Whole electrons as constraints: triplet AlN as its bond stretches, (6e, 7o)

The bond length is set to r = 1.8, 3.6, 4.5 and 5.8 Å. At each point H is the Coulomb Hamiltonian of 6 electrons in the 7 active orbitals of a ³A₂ CASSCF/cc-pVDZ solution, with 7 inner orbitals (5 a₁, 1 b₁, 1 b₂) kept full. This finite model is defined by its integrals in double precision, and its lower bounds say nothing about the continuum.

The active orbitals are rotated to diagonalize their Löwdin population on one side of the bond, A (N), assigned to A if that exceeds ½, and made natural within each side. At 5.8 Å, A has orbitals 1, 2 and 3 of these (C2v labels):
1 (a₁): N 2pσ
2 (b₁): N 2pπ
3 (b₂): N 2pπ
4 (a₁): Al 3sσ
5 (a₁): Al 3pσ
6 (b₁): Al 3pπ
7 (b₂): Al 3pπ

E(r) is H's lowest triplet eigenvalue, in millihartree (mEh) from −296.330 hartree, and the stretching energy is E(5.8 Å) − E(1.8 Å). Do the density-matrix lower bounds share out fractions of an electron, and what does it buy to forbid that?

Energy bounds are rounded outwards (lower ones down, upper ones up). The gaps and percentages that follow come from the printed numbers, and are rounded up where marked ≤.

⟨H⟩ is linear in the one- and two-electron density matrices (the moments), so its minimum under conditions that every state obeys is a lower bound, here certified in interval arithmetic. The minimizing moments are called the optimum. With annihilators a, occupations n = a†a and their total N, ⟨B†B⟩ ≥ 0 for any linear combination B of monomials aa (D), a†a† (Q) or a†a (G). For aaa (T1) or a†aa (T2), the three-electron terms cancel in ⟨B†B + BB†⟩ ≥ 0. With S_z = S = 1, the sum rules are ⟨X(N↑ − 4)⟩ = ⟨X(N↓ − 2)⟩ = ⟨XS₊⟩ = 0 for X = 1 or a†a.

A count K, meaning a sum of occupations with integer coefficients, has integer eigenvalues, so ⟨(K − j)(K − j − 1)⟩ ≥ 0 for every whole j. This cut is linear in the moments. It says that if ⟨K⟩ has the fractional part f, then K's variance is at least f(1 − f), where G only asks for 0.

Full CI gives a numerically exact trial state Ψ, and a stretching energy of 47.012 mEh. Each lower bound below is followed by its gap to the trial energy, as a share of that. N_A counts the active electrons on A, and is listed by its mean and variance (rounded and uncertified).
r | E ≤ | N_A in Ψ | E ≥ by DQG | its N_A | E ≥ by DQG+T1+T2 | its N_A
1.8 Å | 0.417 | 3.193, 0.426 | −4.31 (10%) | 3.188, 0.409 | 0.345 (0.15%) | 3.193, 0.425
3.6 Å | 45.678 | 3.031, 0.046 | 41.57 (8.7%) | 3.042, 0.046 | 45.669 (0.019%) | 3.031, 0.046
4.5 Å | 47.071 | 3.004, 0.006 | 43.35 (7.9%) | 3.006, 0.007 | 47.069 (≤ 0.0043%) | 3.004, 0.006
5.8 Å | 47.429 | 3.000, 0.000 | 43.76 (7.8%) | 3.001, 0.001 | 47.428 (≤ 0.0022%) | 3.000, 0.000
At 5.8 Å neither optimum clearly breaks the cut for N_A, but other counts can still be too sharp.

At 5.8 Å, Ψ has the leading weights |1112100⟩ 0.955, |1110102⟩ 0.021, |1110120⟩ 0.021, |1111020⟩ 0.0011 (digits are occupations), and the mean occupations 1.00, 1.00, 1.00, 1.91, 1.00, 0.04, 0.04. The DQG optimum has 1.00, 1.00, 1.00, 1.89, 0.98, 0.07, 0.07. A search over coefficients 0 and ±1 now adds, at first one at a time, cuts that are violated by over 0.001 (n with no arrow counts both spins). Each line describes the optimum under the cuts above it, only the first few are shown, and a sum marked ≈ was taken before rounding. From DQG, each line's cut is the best of up to six tried.

From DQG, where E ≥ 43.76:
K = n₁↑ + n₂↑ + n₃↑ + n₄↓ + n₅↑ + n₆↑ + n₇↑ − n₄↑ − n₅↓ − n₆↓ − n₇↓ has the mean 2.276 and the variance 0.126, below 0.276×0.724 = 0.200 (in Ψ, 2.253 and 0.194). Imposing ⟨(K − 2)(K − 3)⟩ ≥ 0 gives E ≥ 43.97, with 5.7% of the gap closed.
K = n₁ + n₄↓ + n₅ + n₆↓ − n₂ − n₃ − n₆↑ has the mean 0.927 and the variance 0.046, below 0.927×0.073 = 0.068 (in Ψ, 0.955 and 0.045). Imposing ⟨K(K − 1)⟩ ≥ 0 gains next to nothing.
K = n₁ + n₄↓ + n₅↑ − n₄↑ has the mean 1.270 and the variance 0.184, below 0.270×0.730 = 0.197 (in Ψ, 1.251 and 0.189). Imposing ⟨(K − 1)(K − 2)⟩ ≥ 0 gives E ≥ 43.98, with 6.0% of the gap closed so far.
K = n₂ + n₃ + n₄↓ + n₅↑ − n₁ − n₄↑ has the mean 1.267 and the variance 0.175, below 0.267×0.733 = 0.196 (in Ψ, 1.251 and 0.190). Imposing ⟨(K − 1)(K − 2)⟩ ≥ 0 gives E ≥ 44.02, with 7.1% of the gap closed so far.
K = N_A = n₁ + n₂ + n₃ has the mean 3.0056 and the variance 0.0006, below 0.0056×0.9944 = 0.0056 (in Ψ, 3.0002 and 0.0003). Imposing ⟨(K − 3)(K − 4)⟩ ≥ 0 gives E ≥ 44.06, with 8.2% of the gap closed so far.

At 3.6 Å, the orbitals are 1 [N 2pσ, a₁], 2 [N 2pπ, b₁], 3 [N 2pπ, b₂], 4 [Al 3sσ, a₁], 5 [Al 3pσ, a₁], 6 [Al 3pπ, b₁] and 7 [Al 3pπ, b₂], with the first 3 on A. Ψ has the leading weights |1112100⟩ 0.909, |2112000⟩ 0.036, |1110120⟩ 0.020, |1110102⟩ 0.020, and the mean occupations 1.03, 1.00, 1.00, 1.91, 0.97, 0.05, 0.05. The DQG optimum has 1.04, 1.00, 1.00, 1.88, 0.94, 0.07, 0.07.

From DQG, where E ≥ 41.57:
K = n₄↓ + n₅↑ − n₄↑ has the mean 0.939 + 0.261 − 0.941 ≈ 0.259 and, from its terms' variances and covariances, the variance 0.057 + 0.193 + 0.056 + 2(−0.023 − 0.054 + 0.006) ≈ 0.163, below 0.259×0.741 = 0.192 (in Ψ, 0.250 and 0.192). Imposing ⟨K(K − 1)⟩ ≥ 0 gives E ≥ 41.81, with 5.8% of the gap closed.
K = n₂ + n₃ + n₆↑ + n₇↑ has the mean 2.073 and the variance 0.048, below 0.073×0.927 = 0.068 (in Ψ, 2.047 and 0.044). Imposing ⟨(K − 2)(K − 3)⟩ ≥ 0 gives E ≥ 41.83, with 6.3% of the gap closed so far.
K = n₁↓ + n₄↓ − n₄↑ has the mean 0.168 and the variance 0.124, below 0.168×0.832 = 0.140 (in Ψ, 0.155 and 0.132). Imposing ⟨K(K − 1)⟩ ≥ 0 gives E ≥ 41.84, with 6.6% of the gap closed so far.

The lower bounds after up to 92 such cuts each (at most 12 a round), with the share of each gap that the cut for N_A alone closes, and that all of them close (– if the search found none violated by over 0.001 at the start, or there was no gap):
r | DQG and cuts | N_A alone | all cuts | DQG+T1+T2 and cuts | N_A alone | all cuts
1.8 Å | −4.17 (9.8%) | – | 3.0% | 0.345 (0.15%) | – | –
3.6 Å | 41.98 (7.9%) | – | 10% | 45.669 (0.019%) | – | –
4.5 Å | 43.75 (7.1%) | – | 11% | 47.069 (≤ 0.0043%) | – | –
5.8 Å | 44.18 (6.9%) | – | 11% | 47.428 (≤ 0.0022%) | – | –

At 5.8 Å, DQG with cuts (27 s, the whole search included) is still looser than DQG+T1+T2 without (5.8 s). In this orbital space the stretching energy is at least 43.76 − 0.417 = 43.343 mEh by DQG, and at least 47.428 − 0.417 = 47.011 by DQG+T1+T2.